Ground-space overlaps and the gap of a qutrit chain with a matrix-product ground state

On an infinite chain with the states |0⟩, |1⟩, |2⟩, Ω has amplitudes ⋯A(s₁)A(s₂)⋯, where
A(0) = [[2,1], [1,1]]
A(1) = [[1,2], [0,1]]
A(2) = [[0,1], [1,0]]
In H = Σhᵢ, each h projects 2 adjacent sites on the kernel of their density matrix in Ω. Bound the bulk gap Δ.

All bounds are rounded outwards (lower ones down, upper ones up). Percentages come from the printed bounds.

The entries of A(s₁)A(s₂) give the 2-site states that occur in Ω:
(1,1): 5|00⟩ + 2|01⟩ + |02⟩ + 4|10⟩ + |11⟩ + 2|12⟩ + |20⟩ + |22⟩
(1,2): 3|00⟩ + 5|01⟩ + 2|02⟩ + 3|10⟩ + 4|11⟩ + |12⟩ + |20⟩ + |21⟩
(2,1): 3|00⟩ + |01⟩ + |02⟩ + |10⟩ + |12⟩ + 2|20⟩ + |21⟩
(2,2): 2|00⟩ + 3|01⟩ + |02⟩ + |10⟩ + |11⟩ + |20⟩ + 2|21⟩ + |22⟩
They span 4 of 9 dimensions. Products of length 2 span all 2×2 matrices and 3 sites have exactly 4 zero-energy states. So on any longer stretch those differ only by their end indices, and Ω is the infinite chain's only one.

Lower bounds. Let εₘ be the least nonzero level of m consecutive terms with open ends. Terms more than 1 apart commute, so their products are ≥ 0, and ‖h‖ ≤ 1. Squaring the block and adding its translates, as Knabe did, then gives Δ ≥ (mεₘ − 1)/(m − 1). Gosset and Mozgunov's weights j(m + 1 − j) on the terms give (35/32)(ε₅ − 1/7) at m = 5. A semidefinite program also finds a γ for which H² − γH splits into positive m-term pieces and positive distant products, so Δ ≥ γ.
m | largest matrix | εₘ ≥ | Knabe | Gosset–Mozgunov | unknowns in the program | γ | seconds
2 | 27 | 0.3148 | none | none | 15 | 0.114 | 0.02
3 | 81 | 0.2967 | none | none | 276 | 0.27770 | 0.1
4 | 243 | 0.2893 | 0.0524 | 0.106 | 3003 | 0.278009 | 9.5
5 | 729 | 0.2856 | 0.107 | 0.156 | – | not run | 0.5

The transfer map E(X) = ΣA(s)XA(s)ᵀ is [[5,4,4,6], [2,3,2,3], [2,2,3,3], [2,1,1,2]] on X₁₁,X₁₂,X₂₁,X₂₂. From x(x − 1)²(x − 11) = 0 its top eigenvalue is λ = 11, with left eigenvector L = [[8,7], [7,10]] and right R = [[6,3], [3,2]]. The next in modulus is 1, so the correlation length is 0.417.

Inner products of n-site ground states are entries of Eⁿ:
E²: [[53,46,46,66], [26,24,23,33], [26,23,24,33], [18,15,15,22]]
E³: [[581,508,508,726], [290,255,254,363], [290,254,255,363], [194,169,169,242]]
E⁴: [[6389,5590,5590,7986], [3194,2796,2795,3993], [3194,2795,2796,3993], [2130,1863,1863,2662]]
E⁵: [[70277,61492,61492,87846], [35138,30747,30746,43923], [35138,30746,30747,43923], [23426,20497,20497,29282]]
They fix δ = ‖G_XY G_YZ − G_XYZ‖, where G projects on the zero-energy states of adjacent stretches X, Y, Z. Following Fannes, Nachtergaele and Werner, cover the chain by blocks XY of m terms, s = |X| = |Z| sites apart. Each is at least εₘ(1 − G), and those projectors add up to an operator with gap at least 1 − 2δ. Averaging over the s placements gives Δ ≥ (s/m)εₘ(1 − 2δ):
2+1+2 sites: δ ≤ 0.663, no bound
2+2+2 sites: δ ≤ 0.0601, Δ ≥ (2/3)·0.2967·0.8798 ≥ 0.174
3+2+3 sites: δ ≤ 0.06, Δ ≥ (3/4)·0.2893·0.88 ≥ 0.190
3+3+3 sites: δ ≤ 0.00546, Δ ≥ (3/5)·0.2856·0.98908 ≥ 0.169
Nachtergaele's martingale method instead sorts an excitation by the leftmost site Z at which it leaves the ground space. If YZ has n sites and m terms, X is infinite and δ√n < 1, then Δ ≥ εₘ(1 − δ√n)²/m:
∞+2+1 sites: δ ≤ 0.0602, δ√3 ≤ 0.105, Δ ≥ 0.3148·0.895²/2 ≥ 0.126
∞+3+1 sites: δ ≤ 0.00546, δ√4 ≤ 0.011, Δ ≥ 0.2967·0.989²/3 ≥ 0.0967
∞+4+1 sites: δ ≤ 0.000496, δ√5 ≤ 0.002, Δ ≥ 0.2893·0.998²/4 ≥ 0.0720
∞+5+1 sites: δ ≤ 0.000046, δ√6 ≤ 0.001, Δ ≥ 0.2856·0.999²/5 ≥ 0.0570

One site has density matrix [[766,487,294], [487,326,184], [294,184,118]]/1210. A single mode Σₓe^(ikx)(Oₓ − ⟨O⟩)Ω is orthogonal to Ω, so Δ is at most its energy f/S, where f and S are the Fourier sums over all x of ⟨O₀†HOₓ⟩ and of the connected Cₓ = ⟨O₀†Oₓ⟩. Cₓ and S come from unrounded values:
O | ⟨O⟩ | C₀, C₁, C₂ | f | k | S | Δ ≤
|0⟩⟨0| | 383/605 | 0.232, −0.00482, 0.000590 | 0.303 + 0.00299 cos k | π | 0.243 | 1.24
|0⟩⟨1| | 0.402 | 0.107, 0.0182, 0.00178 | 0.135 + 0.0197 cos k | 0 | 0.148 | 1.05
|0⟩⟨2| | 147/605 | 0.0385, −0.00667, 0.000221 | 0.0502 − 0.0112 cos k | π | 0.0522 | 1.18
|1⟩⟨0| | 0.402 | 0.471, 0.0182, 0.00178 | 0.254 − 0.0248 cos k | 0 | 0.511 | 0.449
|1⟩⟨1| | 163/605 | 0.197, −0.0222, 0.000918 | 0.1173 − 0.01303 cos k | π | 0.2430 | 0.537
|1⟩⟨2| | 92/605 | 0.0744, 0.00858, 0.000652 | 0.0407 + 0.00184 cos k | 0 | 0.0930 | 0.458
|2⟩⟨0| | 147/605 | 0.574, −0.00667, 0.000221 | 0.817 − 0.0283 cos k | 0 | 0.561 | 1.41
|2⟩⟨1| | 92/605 | 0.246, 0.00858, 0.000652 | 0.370 + 0.00486 cos k | 0 | 0.265 | 1.42
|2⟩⟨2| | 59/605 | 0.0880, −0.00125, 4/366025 | 0.126 + 0.000240 cos k | π | 0.0905 | 1.39
Optimizing a plane wave of one tensor that replaces the A's on 1, 2, 3, 4, 5 sites (8, 24, 72, 216, 648 parameters, 3 s) gives Δ ≤ 0.2824, 0.278047, 0.278013, 0.278013, 0.278013 at k = 0.

So 0.278009 ≤ Δ ≤ 0.278013, a width of 0.0014% of the upper bound. Overlapping blocks reach 68% of the upper bound, and the martingale method 45%.